The equation of state of the t–J–V model on a chain with four-rings and three sites per cell

Spin-½ electrons move on an infinite one-dimensional lattice with sites A, B and C in each cell, and the operators c are projected so that no site is doubly occupied. Each cell's bonds, with the far end's cell offset in brackets, are of four types:
  α: A–C
  β: B–C
  γ: A–A(1)
  δ: C–C(1)
Coordination numbers are 3 for A, 1 for B, and 4 for C.

  H = Σ_bonds [−t T_ij + V n_i n_j + J(S_i·S_j − (1/4) n_i n_j)],

with T_ij = Σ_σ (c†_iσ c_jσ + h.c.), n_i = n_i↑ + n_i↓ and S_i the spin at i. Here t = 1, V = 2 and J = 0.4. Let e(n) be the ground-state energy per site at n electrons per site. What do bounds on it prove about the chemical potential, the charge gap at n = 2/3 and phase separation?

Bounds are rounded outwards (lower ones down, upper ones up), the lines' intercepts down and trial values Φ up. Percentages come from the printed numbers.

Lower bounds come from Anderson's argument. In a symmetry-averaged state equivalent terms have equal means, so one cell of H − μ Σ n_i has the same mean as any cluster operator h with the same total coefficient for each type of term. That mean is at least the lowest level of h over all particle numbers. The coefficients are optimized on the sites A0 B0 C0 A1 C1, and then on A0 C0 A1 B1 C1 A2 B2 C2 A3 C3, there with T_ij and S_i·S_j allowed on further pairs, in 7 s a point. Sites are named by position, so B1 is site B of cell 1. Upper bounds are from matrix-product states of bond dimension up to 56. The gap between the two is given relative to the energy that the upper bound gains over uncorrelated sites, filled at random.

At n = 2/3, with sites numbered from 1 as listed, the coefficients on five sites, at μ = 6.23, round to
  h = −0.54 T_13 − 0.46 T_45 − T_23 − T_14 − T_35 + 0.52 S_1·S_3 − 0.12 S_4·S_5 + 0.4 S_2·S_3 + 0.4 S_1·S_4 + 0.4 S_3·S_5 + 1.36 n_1 n_3 + 0.54 n_4 n_5 + 1.9 n_2 n_3 + 1.9 n_1 n_4 + 1.9 n_3 n_5 − 3.23 n_1 − 3 n_4 − 6.23 n_2 − 4.17 n_3 − 2.06 n_5.
With 0, 1, 2, … electrons the lowest levels are about 0.00, −6.69, −10.91, −13.471, −13.470, −11.84. The proved minimum gives e ≥ [−13.4708 + 6.23 × 2]/3 ≥ −0.337.

The table's other lower bounds, including all those on 10 sites, come from separate certificates that are not shown. Unless stated otherwise, what follows uses the better lower bound in each row. Each certificate holds at every density, as a line of slope μ below e(n).
n | lower bound, 5 sites | lower bound, 10 sites | upper bound | uncorrelated sites | gap | the better bound's line
1/9 | −0.353 | −0.332 | −0.314 | 0.031 | 5.2% | −0.082 − 2.25n
1/6 | −0.529 | −0.446 | −0.413 | 0.070 | 6.8% | −0.137 − 1.855n
1/3 | −0.719 | −0.529 | −0.500 | 0.281 | 3.7% | −0.551 + 0.066n
1/2 | −0.667 | −0.471 | −0.433 | 0.633 | 3.6% | −1.145 + 1.348n
2/3 | −0.337 | −0.057 | −0.021 | 1.126 | 3.1% | −2.817 + 4.139n
7/9 | 0.369 | 0.539 | 0.586 | 1.533 | 5.0% | −4.452 + 6.417n
5/6 | 0.727 | 0.908 | 0.943 | 1.759 | 4.3% | −5.044 + 7.142n
Exactly, e(0) = 0.

Since e is convex, its slopes on either side of n lie between those of any chords to a lower and a higher density. The best chords give:
  n = 1/9: μ ≥ (−0.332 − 0)/(1/9) ≥ −2.99 and μ ≤ (−0.413 + 0.332)/(1/18) ≤ −1.45
  n = 1/6: μ ≥ (−0.446 + 0.314)/(1/18) ≥ −2.38 and μ ≤ (−0.500 + 0.446)/(1/6) ≤ −0.32
  n = 1/3: μ ≥ (−0.529 + 0.413)/(1/6) ≥ −0.70 and μ ≤ (−0.433 + 0.529)/(1/6) ≤ 0.58
  n = 1/2: μ ≥ (−0.471 + 0.500)/(1/6) ≥ 0.17 and μ ≤ (−0.021 + 0.471)/(1/6) ≤ 2.70
  n = 2/3: μ ≥ (−0.057 + 0.433)/(1/6) ≥ 2.25 and μ ≤ (0.586 + 0.057)/(1/9) ≤ 5.79
  n = 7/9: μ ≥ (0.539 + 0.021)/(1/9) ≥ 5.04 and μ ≤ (0.943 − 0.539)/(1/18) ≤ 7.28
  n = 5/6: μ ≥ (0.908 − 0.586)/(1/18) ≥ 5.79
The charge gap at n = 2/3, the jump of the slope, is at most 5.79 − 2.25 = 3.54. Chords cannot show that it is positive.

If two densities coexist, e is linear between them. That rules out these pairs, and any that enclose them:
  0 and 1/6: mixed with weights 1/3 and 2/3, they have energy at least −0.298, but e(1/9) ≤ −0.314;
  1/9 and 1/3: mixed with weights 3/4 and 1/4, they have energy at least −0.382, but e(1/6) ≤ −0.413;
  1/6 and 1/2: mixed with weights 1/2 and 1/2, they have energy at least −0.459, but e(1/3) ≤ −0.500;
  1/3 and 2/3: mixed with weights 1/2 and 1/2, they have energy at least −0.293, but e(1/2) ≤ −0.433;
  1/2 and 7/9: mixed with weights 2/5 and 3/5, they have energy at least 0.135, but e(2/3) ≤ −0.021;
  2/3 and 5/6: mixed with weights 1/3 and 2/3, they have energy at least 0.5863, but e(7/9) ≤ 0.586.

At a given μ the density minimizes e − μn. A line a + sn and a trial value Φ of e − μn then require a + (s − μ)n ≤ Φ.
  At μ = −0.5 the state with n = 1/3 reaches −0.333, so n ≥ (−0.333 + 0.137)/(−1.855 + 0.5) ≥ 0.14 and n ≤ (−0.333 + 0.551)/(0.066 + 0.5) ≤ 0.39.
  At μ = 1.5 the state with n = 1/2 reaches −1.183, so n ≥ (−1.183 + 0.551)/(0.066 − 1.5) ≥ 0.44 and n ≤ (−1.183 + 2.817)/(4.139 − 1.5) ≤ 0.62.
  At μ = 3.5 the state with n = 2/3 reaches −2.354, so n ≥ (−2.354 + 1.145)/(1.348 − 3.5) ≥ 0.56 and n ≤ (−2.354 + 4.452)/(6.417 − 3.5) ≤ 0.72.
  At μ = 5.5 the state with n = 7/9 reaches −3.691, so n ≥ (−3.691 + 2.817)/(4.139 − 5.5) ≥ 0.64 and n ≤ (−3.691 + 5.044)/(7.142 − 5.5) ≤ 0.83.